Testing six moments of three qubits

X, Y, Z are Pauli matrices. Does any state have these means?
  (a) ⟨X₁⟩ = −0.3, ⟨X₂⟩ = −0.8, ⟨Y₁Y₂⟩ = −0.1, ⟨Y₁Y₃⟩ = 0.9, ⟨Z₁Z₂⟩ = 0.1, ⟨X₁Y₂Y₃⟩ = −0.3
  (b) ⟨X₁⟩ = −0.5, ⟨X₂⟩ = −0.5, ⟨Y₁Y₂⟩ = −0.6, ⟨Y₁Y₃⟩ = 0.1, ⟨Z₁Z₂⟩ = −0.3, ⟨X₁Y₂Y₃⟩ = −0.4
  (c) ⟨X₁⟩ = 0.6, ⟨X₂⟩ = 0.8, ⟨Y₁Y₂⟩ = −0.4, ⟨Y₁Y₃⟩ = −0.4, ⟨Z₁Z₂⟩ = 0.4, ⟨X₁Y₂Y₃⟩ = 0
  (d) ⟨X₁⟩ = −0.1, ⟨X₂⟩ = 0.7, ⟨Y₁Y₂⟩ = −0.8, ⟨Y₁Y₃⟩ = −0.7, ⟨Z₁Z₂⟩ = −0.4, ⟨X₁Y₂Y₃⟩ = 0.1

(a) For A = x₁·Z₁X₂ + x₂·iY₁X₂ + x₃·X₁Z₂ + x₄·iX₁Y₂ + x₅·iX₂Y₃ with real x, every state has ⟨A†A⟩ = xᵀMx ≥ 0. Here Mᵢⱼ is the real part of ⟨Oᵢ†Oⱼ⟩, for the operators O in A:
  M₁₁ = 1; M₁₂ = ⟨X₁⟩; M₁₃ = ⟨Y₁Y₂⟩; M₁₄ = 0; M₁₅ = 0
  M₂₂ = 1; M₂₃ = 0; M₂₄ = ⟨Z₁Z₂⟩; M₂₅ = ⟨Y₁Y₃⟩
  M₃₃ = 1; M₃₄ = ⟨X₂⟩; M₃₅ = −⟨X₁Y₂Y₃⟩
  M₄₄ = 1; M₄₅ = 0
  M₅₅ = 1
With the given numbers, M = [[1, −0.3, −0.1, 0, 0], [−0.3, 1, 0, 0.1, 0.9], [−0.1, 0, 1, −0.8, 0.3], [0, 0.1, −0.8, 1, 0], [0, 0.9, 0.3, 0, 1]]. No principal 2 × 2 minor is negative. Completing squares,
  10xᵀMx = (1/10)(10x₁ − 3x₂ − x₃)² + (1/10)(x₂ − 8x₃ + 10x₄)² + (1/14)(x₂ + 7x₃ + 6x₅)² + (4/91)(15x₂ + 13x₅)² − (25/26)x₂².

The squared forms are independent, so a negative coefficient makes xᵀMx negative for some x, and no state has these means. For example, A = Z₁X₂ + 3iY₁X₂ + 2X₁Z₂ + iX₁Y₂ − 3iX₂Y₃ demands 24 + 6⟨X₁⟩ + 4⟨Y₁Y₂⟩ + 6⟨Z₁Z₂⟩ − 18⟨Y₁Y₃⟩ + 4⟨X₂⟩ + 12⟨X₁Y₂Y₃⟩ ≥ 0, but 24 + 6·(−0.3) + 4·(−0.1) + 6·0.1 − 18·0.9 + 4·(−0.8) + 12·(−0.3) = −0.6.

(b) With the given numbers, M = [[1, −0.5, −0.6, 0, 0], [−0.5, 1, 0, −0.3, 0.1], [−0.6, 0, 1, −0.5, 0.4], [0, −0.3, −0.5, 1, 0], [0, 0.1, 0.4, 0, 1]]. Completing squares,
  10xᵀMx = (1/10)(10x₁ − 5x₂ − 6x₃)² + (1/10)(−3x₂ − 5x₃ + 10x₄)² + (1/10)(x₂ + 4x₃ + 10x₅)² + (1/230)(−49x₂ + 23x₃)² − (453/115)x₂².

No state has these means: A = 2Z₁X₂ + iY₁X₂ + 2X₁Z₂ + iX₁Y₂ − iX₂Y₃ demands 11 + 4⟨X₁⟩ + 8⟨Y₁Y₂⟩ + 2⟨Z₁Z₂⟩ − 2⟨Y₁Y₃⟩ + 4⟨X₂⟩ + 4⟨X₁Y₂Y₃⟩ ≥ 0, but 11 + 4·(−0.5) + 8·(−0.6) + 2·(−0.3) − 2·0.1 + 4·(−0.5) + 4·(−0.4) = −0.2.

(c) With the given numbers, M = [[1, 0.6, −0.4, 0, 0], [0.6, 1, 0, 0.4, −0.4], [−0.4, 0, 1, 0.8, 0], [0, 0.4, 0.8, 1, 0], [0, −0.4, 0, 0, 1]]. Completing squares,
  5xᵀMx = (1/5)(−2x₂ + 5x₅)² + (1/5)(5x₁ + 3x₂ − 2x₃)² + (1/5)(2x₂ + 4x₃ + 5x₄)² + (1/10)(4x₂ − x₃)² + (9/10)x₃².

No square has a negative coefficient, which proves nothing by itself. But the means are those of 2|↑↑↑⟩ + |↑↑↓⟩ + |↑↓↑⟩ + |↑↓↓⟩ + |↓↑↓⟩ + |↓↓↑⟩ + |↓↓↓⟩ (with Z = 1 on ↑), of squared norm 10.

(d) With the given numbers, M = [[1, −0.1, −0.8, 0, 0], [−0.1, 1, 0, −0.4, −0.7], [−0.8, 0, 1, 0.7, −0.1], [0, −0.4, 0.7, 1, 0], [0, −0.7, −0.1, 0, 1]]. Completing squares,
  10xᵀMx = (1/10)(10x₁ − x₂ − 8x₃)² + (1/10)(−4x₂ + 7x₃ + 10x₄)² + (1/10)(−7x₂ − x₃ + 10x₅)² + (1/340)(34x₂ + 13x₃)² − (129/68)x₃².

No state has these means: A = 2Z₁X₂ − iY₁X₂ + 2X₁Z₂ − 2iX₁Y₂ demands 13 − 4⟨X₁⟩ + 8⟨Y₁Y₂⟩ + 4⟨Z₁Z₂⟩ − 8⟨X₂⟩ ≥ 0, but 13 − 4·(−0.1) + 8·(−0.8) + 4·(−0.4) − 8·0.7 = −0.2.